Sums of squares for a spin-½ chain with XZX, XX and ZZ terms

Each site n ∈ ℤ has a spin ½, with Pauli matrices Xₙ, Yₙ, Zₙ, and

H = Σₙ [XₙZₙ₊₁Xₙ₊₂ + XₙXₙ₊₁ − ZₙZₙ₊₁].

Bound the ground-state energy per site, e, by writing H as a constant plus squares.

Bounds are rounded outwards (lower ones down, upper ones up), but values after ≈ are rounded to the nearest. Gaps come from the printed numbers.

Term by term, e ≥ −3. Anticommuting terms do better: (X₁Z₂X₃ + X₁X₂ − Z₂Z₃)² = 3, so e ≥ −√3 ≥ −1.733.

A square A†A has a nonnegative mean, and a Pauli string's lies in [−1, 1]. Write ≃ for equality once summed over translates.
A = 6X₂Y₃ − 6Y₂X₃ + 5iX₁Z₂X₃ − 5iX₂Z₃X₄ has A†A = 122 + 60X₁X₂ − 72Z₂Z₃ + 60X₃X₄ − 50X₁Y₂Y₃X₄ ≃ 122 + 120X₁X₂ − 72Z₁Z₂ − 50X₁Y₂Y₃X₄.
B = 12 − 7Z₁Z₂ + 5X₂X₃ + 5X₁Z₂X₃ + 5X₂Z₃X₄ has B†B = 268 − 168Z₁Z₂ + 120X₂X₃ + 120X₁Z₂X₃ + 120X₂Z₃X₄ + 50X₁Y₂Y₃X₄ ≃ 268 + 120X₁X₂ − 168Z₁Z₂ + 240X₁Z₂X₃ + 50X₁Y₂Y₃X₄.
The summand of H is then ≃ (1/240) A†A + (1/240) B†B − 13/8, so e ≥ −13/8 ≈ −1.6250.

A better choice:
C = 12 − 4Z₁Z₂ + 6X₂X₃ − 4Z₃Z₄ + 4X₁Z₂X₃ + 5X₂Z₃X₄ has C†C = 253 − 96Z₁Z₂ + 144X₂X₃ − 96Z₃Z₄ + 96X₁Z₂X₃ + 120X₂Z₃X₄ + 40X₁Y₂Y₃X₄ + 32Z₁Z₂Z₃Z₄ ≃ 253 + 144X₁X₂ − 192Z₁Z₂ + 216X₁Z₂X₃ + 40X₁Y₂Y₃X₄ + 32Z₁Z₂Z₃Z₄.
D = 3X₂Y₃ − 4Y₂X₃ + iZ₂Z₃ − 2X₁Y₃ + 5iX₁Z₂X₃ − 4iX₂Z₃X₄ has D†D = 71 + 28X₁X₂ − 44Z₂Z₃ + 24X₃X₄ + 4X₁Z₂X₃ − 16X₁X₂X₃X₄ − 40X₁Y₂Y₃X₄ ≃ 71 + 52X₁X₂ − 44Z₁Z₂ + 4X₁Z₂X₃ − 16X₁X₂X₃X₄ − 40X₁Y₂Y₃X₄.
E = 3X₂Y₃ − 2Y₂X₃ − 3iZ₂Z₃ + 2iZ₄Z₅ + 3X₁Y₃ − iX₂Z₃X₄ has E†E = 36 + 18X₁X₂ − 12Z₂Z₃ + 6X₃X₄ + 18X₁Z₂X₃ + 6X₁X₂X₃X₄ − 12Z₂Z₃Z₄Z₅ ≃ 36 + 24X₁X₂ − 12Z₁Z₂ + 18X₁Z₂X₃ + 6X₁X₂X₃X₄ − 12Z₁Z₂Z₃Z₄.
The summand of H is then ≃ (1/268) C†C + (1/268) D†D + (2/201) E†E − 105/67 + (2/67) X₁X₂, so e ≥ −105/67 − 2/67 = −107/67 ≈ −1.5970.

Matrix-product states of bond dimension χ give e ≤ −1.410 (χ = 2), −1.417 (χ = 4) and −1.418 (χ = 8 to 32). From its unrounded means, the best has ⟨C†C⟩ = 15, ⟨D†D⟩ = 8.45 and ⟨E†E⟩ = 7.8. With their weights these contribute 0.056 + 0.032 + 0.078 = 0.166 to its excess of about 0.179 over −107/67, and the leftover strings the rest. The best product state found has −1.3849, which puts the correlation energy at about 0.0331. Gaps to −1.418 below are fractions of that.

A semidefinite program finds the best squares built from all strings, of limited length, in a window of sites, with leftover terms of H bounded by their size:

most factors | most sites spanned | window | strings | e ≥ | gap | time
1 | 1 | 4 | 13 | −3 | 48× | 0.01 s
1 | 1 | 12 | 37 | −3 | 48× | 0.02 s
2 | 2 | 4 | 40 | −1.569 | 456% | 0.02 s
2 | 2 | 10 | 112 | −1.524 | 320% | 0.1 s
2 | 3 | 6 | 100 | −1.489 | 215% | 0.08 s
3 | 3 | 4 | 112 | −1.557 | 420% | 0.06 s
3 | 3 | 6 | 208 | −1.481 | 190% | 0.4 s
2 | 3 | 10 | 184 | −1.474 | 169% | 0.4 s
3 | 3 | 8 | 304 | −1.454 | 109% | 3 s
3 | 4 | 6 | 397 | −1.481 | 190% | 2 s

So −1.454 ≤ e ≤ −1.418. The lower bound comes from the row (3, 3, 8), by a separate certificate that is not printed. The row (2, 3, 10) falls from −1.474 to −1.487 when the squares may not use Xₙ anywhere, −1.485 without Yₙ, −1.481 without ZₙZₙ₊₁, −1.480 without XₙXₙ₊₁, −1.480 without ZₙXₙ₊₁, −1.480 without XₙZₙ₊₁, −1.480 without YₙXₙ₊₁ and −1.480 without XₙYₙ₊₁. Other strings, which it uses no more than these, were not tested.

uncertified mean | best row's optimum | trial state
XₙZₙ₊₁Xₙ₊₂ | −0.461 | −0.414
XₙXₙ₊₁ | −0.509 | −0.585
ZₙZₙ₊₁ | 0.483 | 0.420
XₙXₙ₊₁Xₙ₊₂Xₙ₊₃ | 0.158 | 0.306
XₙYₙ₊₁Yₙ₊₂Xₙ₊₃ | 0.319 | 0.178
ZₙZₙ₊₁Zₙ₊₂Zₙ₊₃ | 0.427 | 0.289